Nine impenetrable particles of unequal masses

Point particles of masses 1, 4, 3, 4, 6, 1, 6, 3 and 6 keep that order in a hard box of length 1. H = −Σ(1/mᵢ)∂ᵢ², and ψ vanishes at every contact, so this is a billiard in a 9-simplex. Bound its ground energy E, in units of π².

Bounds are rounded outwards (lower ones down, upper ones up). Percentages come from the printed bounds.

Equal masses m are free fermions with E = 285/m, and adding mass lowers E, so 95/2 ≤ E ≤ 285.

Let s₀, …, s₉ be the gaps. Their product φ is positive, and its local energy Hφ/φ, whose minimum is a lower bound (Barta), is 2/(s₀s₁) + 1/(2s₁s₂) + 2/(3s₂s₃) + 1/(2s₃s₄) + 1/(3s₄s₅) + 2/(s₅s₆) + 1/(3s₆s₇) + 2/(3s₇s₈) + 1/(3s₈s₉). Apply AM–GM with the weights (8, 2, 4, 4, 2, 7, 2, 4, 4)/37. The resulting monomial is least at s = (8, 10, 6, 8, 6, 9, 9, 6, 8, 4)/74, so π²E ≥ 8×37³/(4⁴·6¹⁸·7⁷·8³⁴·9¹⁸·10¹⁰·12¹²·16⁴·24⁴)^(1/37), or E ≥ 65.48.

Dropping the kinetic energy of every (k + 1)-th particle turns it into a wall that may stand anywhere. A block between walls costs e/length², and by Hölder the blocks together cost at least (Σ∛e)³. Unequal blocks are triangles and tetrahedra, certified by finite elements. Their e and all cube roots are rounded down.

k | frozen particles | blocks' masses and e | cost
1 | 1, 3, 5, 7, 9 | (4) 1/4; (4) 1/4; (1) 1; (3) 1/3 | (0.629 + 0.629 + 1 + 0.693)³ ≥ 25.69
1 | 2, 4, 6, 8 | (1) 1; (3) 1/3; (6) 1/6; (6) 1/6; (6) 1/6 | (1 + 0.693 + 0.550 + 0.550 + 0.550)³ ≥ 37.36
2 | 1, 4, 7 | (4, 3) 1.450; (6, 1) 2.475; (3, 6) 1.214 | (1.131 + 1.352 + 1.066)³ ≥ 44.70
2 | 2, 5, 8 | (1) 1; (3, 4) 1.450; (1, 6) 2.475; (6) 1/6 | (1 + 1.131 + 1.352 + 0.550)³ ≥ 65.59
2 | 3, 6, 9 | (1, 4) 2.812; (4, 6) 1.031; (6, 3) 1.214 | (1.411 + 1.010 + 1.066)³ ≥ 42.39
3 | 1, 5, 9 | (4, 3, 4) 3.835; (1, 6, 3) 6.416 | (1.565 + 1.858)³ ≥ 40.10
3 | 2, 6 | (1) 1; (3, 4, 6) 3.419; (6, 3, 6) 2.964 | (1 + 1.506 + 1.436)³ ≥ 61.25
3 | 3, 7 | (1, 4) 2.812; (4, 6, 1) 5.857; (3, 6) 1.214 | (1.411 + 1.802 + 1.066)³ ≥ 78.34
3 | 4, 8 | (1, 4, 3) 6.896; (6, 1, 6) 4.941; (6) 1/6 | (1.903 + 1.703 + 0.550)³ ≥ 71.78

Each particle moves in k of its k + 1 rows, so E ≥ 25.69 + 37.36 ≥ 63.05, E ≥ (44.70 + 65.59 + 42.39)/2 ≥ 76.34 and E ≥ (40.10 + 61.25 + 78.34 + 71.78)/3 ≥ 83.82. From above, try Πsᵃ, with a power a for each gap.

gap | adjacent Σ1/m | a | Σ(1/m)/(2a − 1) | mean s
s₀ | 1 | 3/2 | 1/2 | 4/38 = 0.105
s₁ | 1 + 1/4 = 5/4 | 7/4 | 1/2 | 4.5/38 = 0.118
s₂ | 1/4 + 1/3 = 7/12 | 5/4 | 7/18 | 3.5/38 = 0.092
s₃ | 1/3 + 1/4 = 7/12 | 5/4 | 7/18 | 3.5/38 = 0.092
s₄ | 1/4 + 1/6 = 5/12 | 5/4 | 5/18 | 3.5/38 = 0.092
s₅ | 1/6 + 1 = 7/6 | 7/4 | 7/15 | 4.5/38 = 0.118
s₆ | 1 + 1/6 = 7/6 | 7/4 | 7/15 | 4.5/38 = 0.118
s₇ | 1/6 + 1/3 = 1/2 | 5/4 | 1/3 | 3.5/38 = 0.092
s₈ | 1/3 + 1/6 = 1/2 | 5/4 | 1/3 | 3.5/38 = 0.092
s₉ | 1/6 | 1 | 1/6 | 3/38 = 0.079

With Σ(2a + 1) = 38 and the fourth column's sum, Dirichlet's integral gives π²E ≤ 37×36×(172/45)/4. A polynomial factor improves on it:

degree | terms | E ≤ | excess over 83.82 | time
0 | 1 | 129.0 | 54% | 7 ms
1 | 10 | 126.7 | 51% | 8 ms
2 | 55 | 115.8 | 38% | 10 ms
3 | 220 | 112.9 | 35% | 90 ms

So 83.82 ≤ E ≤ 112.9, where the lower bound is that of k = 3. The last trial state has the mean gaps (0.113, 0.123, 0.096, 0.096, 0.087, 0.119, 0.119, 0.091, 0.090, 0.066).